Does a stack of four dielectric layers reflect at every angle up to 45°?

An infinite stack of period 1 has thicknesses d = 0.3, 0.3, 0.1 and 0.3 and permittivities ε = 20, 5, 8 and 5. Let ν be the period over the vacuum wavelength, and λ = (2πν)². Light that has angle θ in vacuum obeys −(p u′)′ = λ w u, with p = 1 and w = ε − sin²θ for TE waves, or p = 1/ε and w = 1 − sin²θ/ε for TM waves. The first gap runs from ν₁ to ν₂. Is any frequency in it for both polarizations and all θ ≤ 45°?

Bounds are rounded outwards (lower ones down, upper ones up). Percentages come from the printed numbers.

As θ grows w falls, so by min–max every edge rises, and only ν₂ at 0° and ν₁ at 45° matter. At 0° the two polarizations have the same bands, so start there with TE. The edges are the two lowest antiperiodic eigenvalues λⱼ = 1/xⱼ, and by Hadamard's theorem the period's transfer matrix has (2 + tr T)/4 = Π(1 − λxⱼ). A layer with r = d/p, m = wd and φ² = λrm multiplies (u, pu′) by [[cos φ, r sin φ/φ], [−λm sin φ/φ, cos φ]]. The running product T is a power series with exact rational coefficients, shown here cut short and rounded:

through layer | r | m | T₁₁ | T₁₂ | T₂₁ | T₂₂
1 | 0.3 | 6 | 1 − 0.9λ + 0.135λ² | 0.3 − 0.09λ | −6λ + 1.8λ² | 1 − 0.9λ + 0.135λ²
2 | 0.3 | 1.5 | 1 − 2.925λ + 1.0209λ² | 0.6 − 0.45λ | −7.5λ + 4.6125λ² | 1 − 1.575λ + 0.51469λ²
3 | 0.1 | 0.8 | 1 − 3.715λ + 1.6095λ² | 0.7 − 0.63283λ | −8.3λ + 7.2632λ² | 1 − 2.095λ + 0.94435λ²
4 | 0.3 | 1.5 | 1 − 6.43λ + 4.8195λ² | 1 − 1.4413λ | −9.8λ + 14.816λ² | 1 − 3.37λ + 2.4522λ²

The full, unrounded product has
(2 + tr T)/4 ≈ 1 − 2.45 λ + 1.817908 λ² − 0.5362757 λ³ + 0.08447702 λ⁴ − 0.008268705 λ⁵ + …

The xⱼ are the Green's operator's eigenvalues, all positive, and Newton's identities give its traces sₙ = Σ xⱼⁿ:
s₁ = Σr Σm/4 = 1×9.8/4 = 2.45
s₂ ≈ 2.45 s₁ − 1.817908 × 2 ≈ 2.366684
s₃ ≈ 2.45 s₂ − 1.817908 s₁ + 0.5362757 × 3 ≈ 2.953328
s₄ ≈ 2.45 s₃ − 1.817908 s₂ + 0.5362757 s₁ − 0.08447702 × 4 ≈ 3.909207
s₅ ≈ 2.45 s₄ − 1.817908 s₃ + 0.5362757 s₂ − 0.08447702 s₁ + 0.008268705 × 5 ≈ 5.312248

Since x₁ ≤ s₁, ν₁ ≥ 0.101 (Lyapunov, Krein). The ratio sₙ/sₙ₋₁ bounds x₁ from below, being a weighted mean of the xⱼ. Likewise the roots of (s₃ − xs₂)(s₅ − xs₄) = (s₄ − xs₃)² are Ritz values, and bound x₁ and x₂ from below. From these s₂ to s₅, x² − 1.93925x + 0.768176 ≈ 0, so x₁ ≥ 1.3843 and x₂ ≥ 0.554. Each leaves less of s₅ for the other: x₁⁵ + x₂⁵ ≤ s₅, with x₂ ≤ x₁, gives x₁ ≤ 1.3938 and x₂ ≤ 0.745. The exact traces confirm all four. Without rounding, in terms of ν = 1/(2π√x), and ending at other traces, against a true gap of about 0.06427 (uncertified, from the roots of 2 + tr T):

last trace | ν₁ | ν₂ | share of the gap proved
1 | ≥ 0.101 | ≥ 0.143 | none
2 | [0.128, 0.162] | ≥ 0.152 | none
3 | [0.1328, 0.1425] | ≥ 0.158 | 24.1%
4 | [0.1342, 0.1374] | [0.167, 0.324] | 46.1%
5 | [0.13481, 0.13527] | [0.184, 0.214] | 75.8%
6 | [0.134935, 0.134975] | [0.1955, 0.2014] | 94.2%
7 | [0.1349471, 0.1349502] | [0.1985, 0.1996] | 98.9%
8 | [0.1349480, 0.1349484] | [0.19910, 0.19929] | 99.8%
9 | [0.1349481, 0.1349482] | [0.199200, 0.199232] | 99.97%

For TM at 45°:

through layer | r | m | T₁₁ | T₁₂ | T₂₁ | T₂₂
1 | 6 | 0.2925 | 1 − 0.8775λ + 0.12833λ² | 6 − 1.755λ | −0.2925λ + 0.085556λ² | 1 − 0.8775λ + 0.12833λ²
2 | 1.5 | 0.27 | 1 − 1.5188λ + 0.47081λ² | 7.5 − 4.3875λ | −0.5625λ + 0.39994λ² | 1 − 2.7λ + 0.89606λ²
3 | 0.8 | 0.09375 | 1 − 2.0063λ + 0.853575λ² | 8.3 − 6.8388λ | −0.65625λ + 0.56459λ² | 1 − 3.4406λ + 1.4177λ²
4 | 1.5 | 0.27 | 1 − 3.1931λ + 2.1800λ² | 9.8 − 13.782λ | −0.92625λ + 1.2574λ² | 1 − 5.8841λ + 4.1190λ²

The full, unrounded product has
(2 + tr T)/4 ≈ 1 − 2.2693125 λ + 1.57474 λ² − 0.435030 λ³ + 0.0642021 λ⁴ − 0.00588836 λ⁵ + …

s₁ = Σr Σm/4 = 9.8×0.92625/4 = 2.2693125
s₂ ≈ 2.2693125 s₁ − 1.57474 × 2 ≈ 2.00030
s₃ ≈ 2.2693125 s₂ − 1.57474 s₁ + 0.435030 × 3 ≈ 2.27082
s₄ ≈ 2.2693125 s₃ − 1.57474 s₂ + 0.435030 s₁ − 0.0642021 × 4 ≈ 2.73366
s₅ ≈ 2.2693125 s₄ − 1.57474 s₃ + 0.435030 s₂ − 0.0642021 s₁ + 0.00588836 × 5 ≈ 3.38152

From these s₂ to s₅, x² − 1.7861x + 0.66104 ≈ 0, so x₁ ≥ 1.2625 and x₂ ≥ 0.523. Then x₁ ≤ 1.2730 and x₂ ≤ 0.705. The exact traces confirm all four. Without rounding, in terms of ν = 1/(2π√x), and ending at other traces, against a true gap of about 0.063305:

last trace | ν₁ | ν₂ | share of the gap proved
1 | ≥ 0.105 | ≥ 0.149 | none
2 | [0.133, 0.170] | ≥ 0.159 | none
3 | [0.138, 0.150] | ≥ 0.164 | 22.1%
4 | [0.1403, 0.1441] | [0.172, 0.339] | 44.1%
5 | [0.14106, 0.14165] | [0.189, 0.220] | 74.8%
6 | [0.141225, 0.141277] | [0.2008, 0.2069] | 94.0%
7 | [0.1412413, 0.1412455] | [0.2038, 0.2050] | 98.8%
8 | [0.1412426, 0.1412430] | [0.20443, 0.20461] | 99.8%
9 | [0.1412427, 0.1412428] | [0.204528, 0.204559] | 99.97%

So ν₁ at 45° lies in [0.1412427, 0.1412428] for TM, and nine traces likewise put it in [0.13740, 0.13741] for TE, against [0.199200, 0.199232] for ν₂ at 0°. Hence 0.1412428 < ν < 0.199200 is in the gap throughout, which is 90% of the gap proved at 0°.